Model of an ion on a combination sideband and a blue sideband: fifth level of a sector

A doublet (σz = ±1, σ₊ = σ₋† = |↑⟩⟨↓|) couples to untruncated oscillators a and b. In units of a's quantum,
H = a†a + b†b + 0.25σz + 0.2(abσ₊ + a†b†σ₋) + 0.8(a†σ₊ + aσ₋).
Enclose the fifth-lowest eigenvalue E among the states that H connects to |0,0,↓⟩ (no quanta in a, none in b).

Bounds are rounded outwards (lower ones down, upper ones up). Gaps come from the printed numbers.

abσ₊ annihilates |0,0,↓⟩, and a†σ₊ and a†b†σ₋ alternately generate |0,0,↓⟩, |1,0,↑⟩, |2,1,↓⟩, |3,1,↑⟩, |4,2,↓⟩, …. In this chain d(n) = ⟨n|H|n⟩ and β(n) = ⟨n−1|H|n⟩², counting sites from 0.
|2j,j,↓⟩: d(2j) = 2j + j − 0.25 = 3j − 0.25, β(2j) = 0.04j(2j).
|2j+1,j,↑⟩: d(2j+1) = (2j+1) + j + 0.25 = 3j + 1.25, β(2j+1) = 0.64(2j+1).
Thus d = −0.25, 1.25, 2.75, 4.25, 5.75, 7.25, 8.75, 10.25, … and β = 0, 0.64, 0.08, 1.92, 0.32, 3.2, 0.72, 4.48, ….

For any weight q > 0, a link can lower the energy by at most qψ(n)² + (β/q)ψ(n−1)², by a completed square. So H ≥ diag R, with R(n) = d(n) − q(n) − β(n+1)/q(n+1) and q(0) = 0. For the tail, q(2j) = 0.4(2j) and q(2j+1) = 0.64(2j+1) give
R(2j) = 3j − 0.25 − 0.4(2j) − 1 = 2.2j − 1.25,
R(2j+1) = 3j + 1.25 − 0.64(2j+1) − 0.1(j+1) = 1.62j + 0.51.
Beyond site 8, R(n) ≥ R(9) = 6.99 ≥ x = 5.254, so there the pivots of H − x, eliminated inwards by p(n) = d(n) − x − β(n+1)/p(n+1), are at least q(n). From q(9) = 5.76, rounding down:
p(8): 6.496 − 5.76/5.76 → 5.496
p(7): 4.996 − 1.28/5.496 → 4.763
p(6): 3.496 − 4.48/4.763 → 2.555
p(5): 1.996 − 0.72/2.555 → 1.714
p(4): 0.496 − 3.2/1.714 → −1.371
p(3): −1.004 + 0.32/1.371 → −0.771
p(2): −2.504 + 1.92/0.771 → −0.014
p(1): −4.004 + 0.08/0.014 → 1.71
p(0): −5.504 − 0.64/1.71 → −5.879
With four negative pivots, Sylvester's law of inertia allows at most four levels below x, so E ≥ 5.254.

Cutting the chain after site 8 can only raise each level (Ritz). At x = 5.256, rounding up:
p(8): 6.494 → 6.494
p(7): 4.994 − 1.28/6.494 → 4.797
p(6): 3.494 − 4.48/4.797 → 2.561
p(5): 1.994 − 0.72/2.561 → 1.713
p(4): 0.494 − 3.2/1.713 → −1.374
p(3): −1.006 + 0.32/1.374 → −0.773
p(2): −2.506 + 1.92/0.773 → −0.022
p(1): −4.006 + 0.08/0.022 → −0.369
p(0): −5.506 + 0.64/0.369 → −3.771
Five are negative, so E < 5.256.

Likewise, with more digits and enough sites to converge, for levels 1 to 6:
level | uncoupled | lower | upper
1 | −0.25 | −0.6010 | −0.6009
2 | 1.25 | 1.4772 | 1.4773
3 | 2.75 | 2.0151 | 2.0152
4 | 4.25 | 4.3128 | 4.3129
5 | 5.75 | 5.2555 | 5.2556
6 | 7.25 | 6.9900 | 6.9901
Levels 2 and 3 stay at least 0.537 apart.

Levels 4 to 6 have the mean spacing D ≈ 1.34. Each row is a separate certificate, whose pivots keep more digits than the worked ones.
last site kept | lower (pivots) | upper (chain cut there) | gap/D | time
4 | 3.75 (tail) | 6.03 | 1.7 | 4 ms
5 | 5.253 | 5.288 | 0.026 | 3 ms
6 | 5.2547 | 5.2640 | 0.0069 | 4 ms
8 | 5.255525 | 5.255611 | 6.4e-5 | 4 ms
9 | 5.2555482 | 5.2555528 | 3.4e-6 | 4 ms
11 | 5.2555507888 | 5.2555507972 | 6.3e-9 | 4 ms
(tail): set by the least R further out.

The uncertified eigenvector's largest weights are 59% on |3,1,↑⟩, 18% on |2,1,↓⟩ and 11% on |5,2,↑⟩, with ⟨a†a⟩ ≈ 3.18, ⟨b†b⟩ ≈ 1.24 and ⟨σz⟩ ≈ 0.408.